Ground-state positivity for eight Pauli strings on three qubits

Each site has a spin ½ with Pauli matrices X, Y, Z, and a string is a product of these. Without a trial state, bound ⟨O⟩ from below in every ground state, for
  H = Z₁ − 3X₂ + 4Y₁X₂ − 4Z₁Y₂ − 3Z₁X₃ − Y₁X₂X₃ − X₁Z₂X₃ + 3Z₁Z₂X₃
    O = X₂

No operator A can lower a ground state's energy E₀, so ⟨A†[H, A]⟩ = ⟨A†(H − E₀)A⟩ ≥ 0. Write Re for the Hermitian part. Squares have nonnegative means in any state. A commutator with H has mean 0 in any eigenstate. Take
  A₁ = 2Z₁Y₂ + iZ₁Z₂ + iX₂X₃
    [H, A₁] = −12iZ₁Z₂ − 12Z₁Y₂ + 2X₁Y₂ − 2Y₁X₃ + 8X₂ − 8Z₁Z₂X₃ − 12iX₂X₃
    Re(A₁†[H, A₁]) = −48 + 36X₂ + 16Z₁Y₂ + 4X₁Z₂X₃ − 36Z₁Z₂X₃
  A₂ = 3 − Z₁Y₂ − X₁Z₂X₃ + 2Z₁Z₂X₃ + Y₁X₃
    A₂² = 16 − 6Z₁Y₂ − 6X₁Z₂X₃ + 12Z₁Z₂X₃ + 6Y₁X₃ − 2Y₁X₂X₃
  i[H, Z₁Z₂]/2 = −3Z₁Y₂ + 4X₂ − Y₁X₃, whose mean is 0
  i[H, Z₁Y₂X₃]/2 = 3Z₁Z₂X₃ + 3X₂, whose mean is 0
Let W = 3Re(A₁†[H, A₁]) + 2A₂² + 12(i[H, Z₁Z₂]/2) + 28(i[H, Z₁Y₂X₃]/2), and compare it with O term by term:
operator | coefficient in W | in 240·O
X₂ | 3·36 + 12·4 + 28·3 = 240 | 240
Z₁Y₂ | 3·16 + 2·(−6) + 12·(−3) = 0 | 0
X₁Z₂X₃ | 3·4 + 2·(−6) = 0 | 0
Z₁Z₂X₃ | 3·(−36) + 2·12 + 28·3 = 0 | 0
Y₁X₃ | 2·6 + 12·(−1) = 0 | 0
Y₁X₂X₃ | 2·(−2) = −4 | 0
1 | 3·(−48) + 2·16 = −112 | 0
So 240·O = W + 112 + 4Y₁X₂X₃. As ⟨W⟩ ≥ 0 and no string's mean exceeds 1 in size, ⟨O⟩ ≥ (112 − 4)/240 = 0.45.

Numerically (uncertified) the mean is 0.561, of which the bound proves 80%.